Stability against breakup of a biexciton with hole masses 10 and 5 and electron masses 3 and 1

Four point charges move in continuous three-dimensional space, with H = Σ pᵢ²/2mᵢ + Σᵢ<ⱼ qᵢqⱼ/rᵢⱼ and ħ = 1. Particles 1 to 4 have charges +1, +1, −1, −1 and masses 10, 5, 3, 1. E is the bottom of the spectrum, at zero total momentum. Labels such as 13 name groups of particles. Is there a bound state, and by how much?

All bounds are rounded outwards (lower ones down, upper ones up), with T and the required −V rounded up. Percentages come from the printed numbers and, except the first trial function's, are rounded down.

By the HVZ theorem the continuum starts at the lowest breakup into two fragments. A trial energy proves binding only against lower bounds on those. A fragment with no attraction counts as 0, and a pair with attraction −g/r and ν = 1/mᵢ + 1/mⱼ has −g²/(2ν). Triples are bounded below by a verified local energy (Barta) or by their pairs. Upper bounds come from Gaussians or from their own breakups. Rounded outwards:
13: g = 1, ν = 13/30, energy [−1.15385, −1.15384]
14: g = 1, ν = 1.1, energy [−0.45455, −0.45454]
23: g = 1, ν = 8/15, energy −0.9375
24: g = 1, ν = 1.2, energy [−0.41667, −0.41666]
123: [−1.16286, −1.15617], at least 0.20% below its pair 13
124: [−0.47969, −0.47779], at least 5.1% below its pair 14
134: [−1.15558, −1.15384], not shown to be below its pair 13
234: [−0.93900, −0.93750], not shown to be below its pair 23

The breakups are:
fragments | their charges | energy
13 + 24 | 0, 0 | [−1.57052, −1.57050]
14 + 23 | 0, 0 | [−1.39205, −1.39204]
123 + 4 | +1, −1 | [−1.16286, −1.15617]
134 + 2 | −1, +1 | [−1.15558, −1.15384]
234 + 1 | −1, +1 | [−0.93900, −0.93750]
124 + 3 | +1, −1 | [−0.47969, −0.47779]
12 + 34 | +2, −2 | 0
The lowest is 13 + 24.

A first trial function is exp(−Σ aᵢⱼrᵢⱼ²), with a₁₃ = 1.5, a₁₄ = 0.0016, a₂₃ = 0.0067, a₂₄ = 0.20 and the rest zero. Its kinetic energy is (3/2)Σaν ≈ (3/2)(1.5 × 13/30 + 0.0016 × 1.1 + 0.0067 × 8/15 + 0.20 × 1.2) ≈ 1.343. Each ⟨1/r⟩ is √(8/(πΩ)), where Ω is the pair's resistance in a network of conductances aᵢⱼ: Ω₁₂ = 121.1, Ω₁₃ = 0.6661, Ω₁₄ = 124.1, Ω₂₃ = 120.7, Ω₂₄ = 4.968, Ω₃₄ = 123.7. The potential energy is 0.1450 − 1.955 − 0.1432 − 0.1453 − 0.7159 + 0.1435 ≈ −2.671. The total, about −1.328, is 15% short of −1.57052.

Sums of such Gaussians, with every aᵢⱼ locally optimized as a random search adds terms, under a growing cap on their widths, give in ball arithmetic the upper bounds U. Margins are relative, and rounded down.
Gaussians | U | margin below −1.57052 | seconds
1 | −1.329 | −15.4% | 0.07
3 | −1.519 | −3.29% | 0.2
8 | −1.564 | −0.416% | 0.7
20 | −1.56967 | −0.0542% | 1.8
60 | −1.58235 | 0.753% | 3.8
200 | −1.58370 | 0.839% | 12

U first passes −1.57052 with 60 Gaussians. The system is bound, by at least 0.0131. A separate splitting of H into triples gives E ≥ −1.7793, so the binding energy is at most 0.209.

In the last trial state (⟨1/r⟩ is rounded so as to raise the energy, and ⟨r⟩ is uncertified):
pairs | qᵢqⱼ | ⟨1/r⟩ | ⟨r⟩ | ⟨r⟩ of the pair alone
12 | +1 | 0.60777 | 2.36 | –
13 | −1 | 2.0978 | 0.753 | 0.650
14 | −1 | 0.55802 | 2.75 | 1.65
23 | −1 | 0.81281 | 2.26 | 0.800
24 | −1 | 0.80580 | 1.84 | 1.80
34 | +1 | 0.49930 | 2.84 | –
Its potential energy is thus V ≤ −3.1673, and its kinetic energy is found to be T ≤ 2.4000/m₁ + 0.68341/m₂ + 2.5269/m₃ + 0.36475/m₄. For other masses the same state, best dilated, gives E ≤ −V²/(4T). That proves binding if it's below each breakup whose fragments don't have opposite charges, since a 1/r tail binds any that do. For example:
change | T | E ≤ | those breakups ≥ | verdict
m₁ × 0.8 | 1.6438 | −1.5257 | −1.5076 (13 + 24) | bound
m₁ × 1.25 | 1.5358 | −1.6329 | −1.6264 (13 + 24) | bound
m₂ × 0.8 | 1.6180 | −1.5500 | −1.5539 (13 + 24) | undecided
m₂ × 1.25 | 1.5564 | −1.6113 | −1.5849 (13 + 24) | bound
m₃ × 0.8 | 1.7944 | −1.3976 | −1.3845 (13 + 24) | bound
m₃ × 1.25 | 1.4153 | −1.7720 | −1.7804 (13 + 24) | undecided
m₄ × 0.8 | 1.6750 | −1.4972 | −1.4987 (13 + 24) | undecided
m₄ × 1.25 | 1.5108 | −1.6600 | −1.6539 (13 + 24) | bound
At the original masses it's enough that −V ≥ 3.1543 > √(4 × 1.5838 × 1.57052). The repulsions add up to at most 1.108 and can only raise thresholds, so they could all be 1.1% stronger.

Suppose that only one level of the trial state's symmetry lay below ρ = −1.57052, which isn't proved. With the state's variance of 0.103 and ρ − U ≥ 0.0131, Temple's inequality would give E ≥ −1.583701 − 0.103/0.0131 ≥ −9.45, no better than −1.7793. A further calculation, which weights the residual by the inverse kinetic energy (Lehmann and Goerisch), would give −1.6009. Without the hypothesis, this shows only that some level lies between that value and ρ.